Sums of squares for the cluster chain in a field

Each site n ∈ ℤ has a spin ½, with Pauli matrices Xₙ, Yₙ, Zₙ, and

H = Σₙ [−XₙZₙ₊₁Xₙ₊₂ − 2 Zₙ].

Bound the ground-state energy per site, e, by writing H as a constant plus squares.

Bounds are rounded outwards (lower ones down, upper ones up). Gaps come from the printed numbers.

Term by term, e ≥ −3. Anticommuting terms do better: (−X₁Z₂X₃ − 2Z₁)² = 5, so e ≥ −√5 ≥ −2.237.

A square A†A has a nonnegative mean, and a Pauli string's lies in [−1, 1]. Write ≃ for equality once summed over translates.
A = 9 − 8Z₃ + 2Y₁Y₃ − 4X₃Z₄X₅ has A†A = 165 − 144Z₃ + 36Y₁Y₃ − 72X₃Z₄X₅ ≃ 165 − 144Z₁ + 36Y₁Y₃ − 72X₁Z₂X₃.
B = 4Z₃ + 4iY₁X₃ − 5Y₁Y₃ − 5Z₁Z₃ has B†B = 82 − 40Z₁ − 40Z₃ − 50X₁X₃ − 32Y₁Y₃ ≃ 82 − 80Z₁ − 50X₁X₃ − 32Y₁Y₃.
C = 9 − 2Z₂ − 6Z₃ − 2iY₁X₃ − 5X₁Z₂X₃ has C†C = 150 − 36Z₂ − 108Z₃ − 20Z₁Z₂ + 24Z₂Z₃ + 20X₁X₃ − 24Y₁Y₃ − 90X₁Z₂X₃ ≃ 150 − 144Z₁ + 4Z₁Z₂ + 20X₁X₃ − 24Y₁Y₃ − 90X₁Z₂X₃.
The summand of H is then ≃ 0.00625 A†A + 0.0024 B†B + 0.0061 C†C − 2.14305 − 0.0296 Z₁ − 0.0244 Z₁Z₂ − 0.002 X₁X₃ − 0.0018 Y₁Y₃ − 0.001 X₁Z₂X₃, so e ≥ −2.20185, after subtracting the sizes of the leftover strings.

A better choice:
D = 12 − 9Z₃ + iY₁X₃ + 2Y₁Y₃ − 2Z₁Z₃ − 4X₃Z₄X₅ has D†D = 250 + 36Z₁ − 212Z₃ + 8X₁X₃ + 66Y₁Y₃ − 48Z₁Z₃ − 96X₃Z₄X₅ ≃ 250 − 176Z₁ + 8X₁X₃ + 66Y₁Y₃ − 48Z₁Z₃ − 96X₁Z₂X₃.
E = 5 − 3Z₂ − 6Z₃ + 5Z₁Z₂ − 8iY₁X₃ + 5Y₁Y₃ + 2Z₁Z₃ − 4X₁Z₂X₃ has E†E = 204 − 54Z₁ − 30Z₂ − 140Z₃ − 14Z₁Z₂ + 56Z₂Z₃ + 4X₁X₃ − 46Y₁Y₃ + 20Z₁Z₃ − 120X₁Z₂X₃ − 14Y₁Z₂Y₃ − 32Z₁Z₂Z₃ ≃ 204 − 224Z₁ + 42Z₁Z₂ + 4X₁X₃ − 46Y₁Y₃ + 20Z₁Z₃ − 120X₁Z₂X₃ − 14Y₁Z₂Y₃ − 32Z₁Z₂Z₃.
F = 5 + 4Z₂ − 9Z₃ − 6Z₁Z₂ + Y₁Y₃ + 6Z₁Z₃ − 4X₁Z₂X₃ has F†F = 211 − 156Z₁ + 40Z₂ − 90Z₃ − 60Z₁Z₂ − 144Z₂Z₃ − 44X₁X₃ + 10Y₁Y₃ + 60Z₁Z₃ − 40X₁Z₂X₃ + 56Y₁Z₂Y₃ + 164Z₁Z₂Z₃ ≃ 211 − 206Z₁ − 204Z₁Z₂ − 44X₁X₃ + 10Y₁Y₃ + 60Z₁Z₃ − 40X₁Z₂X₃ + 56Y₁Z₂Y₃ + 164Z₁Z₂Z₃.
The summand of H is then ≃ 0.00346 D†D + 0.0052 E†E + 0.00107 F†F − 2.15157 − 0.00582 Z₁ − 0.00012 Z₁Z₂ − 0.0014 X₁X₃ + 0.00014 Y₁Y₃ − 0.00212 Z₁Z₃ − 0.00104 X₁Z₂X₃ + 0.01288 Y₁Z₂Y₃ − 0.00908 Z₁Z₂Z₃, so e ≥ −2.18417, after subtracting the sizes of the leftover strings.

Matrix-product states of bond dimension χ give e ≤ −2.063 (χ = 2) and −2.1270 (χ = 4 to 32). From its unrounded means, the best has ⟨D†D⟩ = 4.1, ⟨E†E⟩ = 4.94 and ⟨F†F⟩ = 3.3. With their weights these contribute 0.0142 + 0.0257 + 0.0035 = 0.0434 to its excess of about 0.0572 over −2.18417, and the leftover strings the rest. The best product state found has −2.0000, which puts the correlation energy at about 0.1270. Gaps to −2.1270 below are fractions of that.

A semidefinite program finds the best squares built from all strings, of limited length, in a window of sites, with leftover terms of H bounded by their size:

most factors | most sites spanned | window | strings | e ≥ | gap | time
1 | 1 | 4 | 13 | −3 | 687% | 0.01 s
1 | 1 | 12 | 37 | −3 | 687% | 0.01 s
2 | 2 | 4 | 40 | −2.237 | 87% | 0.02 s
2 | 2 | 10 | 112 | −2.139 | 9.4% | 0.05 s
2 | 3 | 6 | 100 | −2.155 | 22% | 0.04 s
3 | 3 | 4 | 112 | −2.237 | 87% | 0.03 s
3 | 3 | 6 | 208 | −2.155 | 22% | 0.1 s
2 | 3 | 10 | 184 | −2.1328 | 4.6% | 0.1 s
3 | 3 | 8 | 304 | −2.1358 | 6.9% | 0.6 s
3 | 3 | 12 | 496 | −2.1291 | 1.7% | 5 s
3 | 4 | 6 | 397 | −2.155 | 22% | 0.5 s
4 | 4 | 6 | 640 | −2.155 | 22% | 2 s

So −2.1291 ≤ e ≤ −2.1270. The lower bound comes from the row (3, 3, 12), by a separate certificate that is not printed. The row (2, 3, 10) falls from −2.1328 to −2.1367 when the squares may not use Xₙ anywhere, −2.1367 without Yₙ, −2.1333 without ZₙXₙ₊₁, −2.1333 without XₙZₙ₊₁, −2.1330 without XₙXₙ₊₁, −2.1330 without YₙYₙ₊₁, −2.1330 without YₙXₙ₊₁ and −2.1330 without XₙYₙ₊₁. Other strings, which it uses no more than these, were not tested.

uncertified mean | best row's optimum | trial state
XₙZₙ₊₁Xₙ₊₂ | 0.269 | 0.259
Zₙ | 0.930 | 0.934
ZₙZₙ₊₁ | 0.865 | 0.873
XₙXₙ₊₂ | 0.250 | 0.242
YₙYₙ₊₂ | −0.210 | −0.210
ZₙZₙ₊₂ | 0.926 | 0.931
YₙZₙ₊₁Yₙ₊₂ | −0.226 | −0.225
ZₙZₙ₊₁Zₙ₊₂ | 0.861 | 0.870